The order of the low levels of NeO¹⁶⁺ at R = 0.4 bohr

Two electrons move in the continuum around fixed nuclei: Ne and O are a distance R apart, where R = 0.4. In atomic units Ĥ = h₁ + h₂ + 1/r₁₂, with h = −∇²/2 − 10/r_Ne − 8/r_O. Energies omit the nuclear repulsion, 80/0.4 = 200. The point group is C∞v, of whose rotations about the z axis only multiples of 45° are used to sort the states. Levels are numbered 1¹Σ⁺, 2¹Σ⁺, … in each sector. How much of their order can be proved?

Bounds are rounded outwards (lower ones down, upper ones up). Gaps come from the printed numbers.

The states of h below −14 are counted by the eigenvalues above 1 of its Birman–Schwinger kernel. Expanding that in 1300 Sturmians, with a bound on the rest, shows that eigenvalue number 14 is at most 0.949, so there are only 13: 5×σ + 3×π + δ. Gaussian orbitals |i⟩ approximate those, and 3×σ + 2×π more allow for correlation. Bounds on their residuals prove h ≥ Σ eᵢ|i⟩⟨i| − 14(1 − P), where P projects on all 20. These are the main ones used below, with their radius about the centre of charge, their mean inverse distance from each kind of centre (which shows where they sit) and their e:

orbital | √⟨r²⟩ | ⟨1/r_Ne⟩ | ⟨1/r_O⟩ | e
1σ | 0.232 | 9.22 | 3.15 | −71.280
2σ | 0.290 | 3.71 | 7.80 | −54.132
1π | 0.422 | 2.88 | 2.57 | −29.662
3σ | 0.588 | 2.67 | 1.85 | −24.704
4σ | 0.48 | 2.90 | 2.98 | −22.205
5σ | 0.71 | 1.83 | 2.31 | −19.871

Without repulsion a configuration has its bare energy, the sum of its e. A state with an electron outside P is only known to lie above −71.280 − 14 = −85.280, a ceiling on every bound from these orbitals. Bazley's projection restores part of the repulsion: by Cauchy–Schwarz, 1/r₁₂ is at least the operator that is (Q r₁₂ Q)⁻¹ on a set Q of configurations and 0 elsewhere, so that replacement lowers every level. Here Q holds all 400 products, and the true Ĥ in the same space gives upper bounds (8.0 s). Each gap is relative to the level's distance below the one-electron ion at −71.274.

level | leading configuration (uncertified) | its bare energy | lower | upper | gap
1¹Σ⁺ | (1σ)² 99% | −71.280 − 71.280 = −142.560 | −137.618 | −137.083 | 0.81%
1³Σ⁺ | 1σ 2σ over 99% | −71.280 − 54.132 = −125.412 | −122.901 | −122.852 | 0.095%
2¹Σ⁺ | 1σ 2σ 98% | −71.280 − 54.132 = −125.412 | −121.708 | −121.330 | 0.76%
3¹Σ⁺ | (2σ)² 99% | −54.132 − 54.132 = −108.264 | −104.060 | −103.550 | 1.6%
1³Π | 1σ 1π over 99% | −71.280 − 29.662 = −100.942 | −98.488 | −98.409 | 0.29%
1¹Π | 1σ 1π over 99% | −71.280 − 29.662 = −100.942 | −98.173 | −97.975 | 0.74%
2³Σ⁺ | 1σ 3σ over 99% | −71.280 − 24.704 = −95.984 | −93.954 | −93.891 | 0.28%
4¹Σ⁺ | 1σ 3σ 98% | −71.280 − 24.704 = −95.984 | −93.702 | −93.523 | 0.80%
3³Σ⁺ | 1σ 4σ 99% | −71.280 − 22.205 = −93.485 | −91.249 | −91.070 | 0.90%
5¹Σ⁺ | 1σ 4σ 99% | −71.280 − 22.205 = −93.485 | −91.016 | −90.618 | 2.1%
4³Σ⁺ | 1σ 5σ 99% | −71.280 − 19.871 = −91.151 | −89.564 | −89.506 | 0.32%

The same calculation puts every other level at −89.464 or above, so exactly 5·1 + 1·2 + 4·3 + 1·6 = 25 states lie lower, counting each level's spin and spatial degeneracy. The proved order is 1¹Σ⁺ < 1³Σ⁺ < 2¹Σ⁺ < 3¹Σ⁺ < 1³Π < 1¹Π < 2³Σ⁺ < 4¹Σ⁺ < 3³Σ⁺ < 5¹Σ⁺ < 4³Σ⁺.

Separate Temple–Lehmann bounds with correlated Gaussians narrow 1¹Σ⁺ to [−137.098311, −137.098130], 1³Σ⁺ to [−122.853967, −122.853825] and 1³Π to [−98.41776, −98.41472].

Where one configuration makes up at least half of both a triplet and a singlet of the same symmetry, the best of these enclosures test Hund's rule. The means are those of the pure configuration in each spin:

configuration | levels | ⟨r₁₂⟩ | ⟨1/r₁₂⟩ | singlet − triplet | lower level
1σ 2σ | 1³Σ⁺, 2¹Σ⁺ | 0.435, 0.347 | 2.56, 4.07 | [1.145825, 1.523967] | triplet
1σ 1π | 1³Π, 1¹Π | 0.459, 0.422 | 2.56, 3.05 | [0.24172, 0.44276] | triplet
1σ 3σ | 2³Σ⁺, 4¹Σ⁺ | 0.557, 0.545 | 2.12, 2.54 | [0.189, 0.431] | triplet
1σ 4σ | 3³Σ⁺, 5¹Σ⁺ | 0.501, 0.486 | 2.43, 2.89 | [0.054, 0.631] | triplet